Laser alignment of dimethyl sulfone at 100 GW/cm²

Treat dimethyl sulfone (SMILES CS(C)(=O)=O) as a rigid rotor with polarizabilities 8.59, 7.97 and 7.78 Å³ along its principal axes of inertia a, b and c (B3LYP/def2-SVPD), in a linearly polarized, nonresonant laser. With no angular momentum about the polarization, a state is a function of the polarization's direction n = (x, y, z) in that frame. In GHz, with L = −i n×∇ on the unit sphere, rounded rotational constants, a coupling of 0.3163 per Å³·GW/cm² and an isotropic shift dropped,

H = 4.479 L_x² + 4.104 L_y² + 4.049 L_z² − 25.6x² − 6y².

Ignoring nuclear spin, bound the ground level E, the distance δ to the lowest level that is odd under n → −n, and the alignment ⟨x²⟩. All claims are about this model, not about experiment.

Bounds, including derived ones, are rounded outwards (lower ones down, upper ones up). Percentages come from the printed numbers.

Write X = x², Y = y² and Z = z², so that X + Y + Z = 1. Since ‖(iL_x − w·yz)ψ‖² ≥ 0, L_x² ≥ w(Z − Y) − w²YZ for any real w, and cyclically for the other axes. The choices w = (−0.275, 1.795, −1.52) give

4.479 L_x² ≥ −1.231725(Z − Y) − 0.338724375YZ,
4.104 L_y² ≥ 7.36668(X − Z) − 13.2231906ZX,
4.049 L_z² ≥ −6.15448(Y − X) − 9.3548096XY,

so H ≥ U ≈ −12.079X − 10.923Y − 8.598Z − 0.339YZ − 13.223ZX − 9.355XY. A quadratic on a triangle is lowest at a corner, or at a stationary point of an edge or of the inside. The corners give −12.079, −10.923 and −8.598, and the stationary points −13.873 at (0.632, 0, 0.368) and −13.875 at (0.562, 0.438, 0). Hence E ≥ −13.88, where the potential alone gives −25.6.

The table shows what each square is worth, with the other w's optimized again. If the w's add to zero, U is the local energy of the exponential of a quadratic form, as in Barta's method. Slack is the distance to the best upper bound below, −12.657822490, relative to the zero-point energy 12.9.

choice | bound | slack
all three free | −13.88 | 9.5%
sum zero: (−0.275, 1.8, −1.525) | −13.88 | 9.5%
without 4.479 L_x² | −13.94 | 9.9%
without 4.104 L_y² | −17.03 | 34%
without 4.049 L_z² | −16.40 | 29%

Here the third free parameter gains almost nothing over Barta's form.

From above, a constant has energy −31.6/3, so E ≤ −10.53, too high by 16% of the zero-point energy. To converge, keep the spherical harmonics of one parity up to degree J (Ritz's upper bound), and among the rest replace the potential by −25.6. That lowers H and leaves only degree J + 2 coupled, while higher degrees lie above 4.049(J + 4)(J + 5) − 25.6.

J (even, odd) | E | odd level | δ | time
0, 1 | [−14.2, −10.5] | [−9.6, −8.4] | [0.9, 5.8] | 10 ms
2, 3 | [−12.665, −12.620] | [−9.2310, −9.2249] | [3.389, 3.441] | 10 ms
4, 5 | [−12.65783, −12.65772] | [−9.2303388, −9.2303312] | [3.42738, 3.42750] | 10 ms
6, 7 | [−12.657822562, −12.657822490] | [−9.2303383395, −9.2303383354] | [3.42748, 3.42749] | 20 ms

This passes the three squares at J = 2. Without the laser δ would be 8.153, so it is now 0.42 of that. E is concave in the coefficient 25.6 of −x², with slope −⟨x²⟩. It is at least −12.50234 at 25.3 and −12.81405 at 25.9, and at most −12.65782 midway. So (−12.50234 + 12.65782)/0.3 ≤ ⟨x²⟩ ≤ (−12.65782 + 12.81405)/0.3, and the a axis of dimethyl sulfone has 0.5182 ≤ ⟨x²⟩ ≤ 0.5208. The last Ritz state has means (0.52, 0.255, 0.225) for (X, Y, Z), uncertified.

Gaps and ratios use the printed bounds unless stated. Intermediate decimals and uncertified values are each rounded from full precision.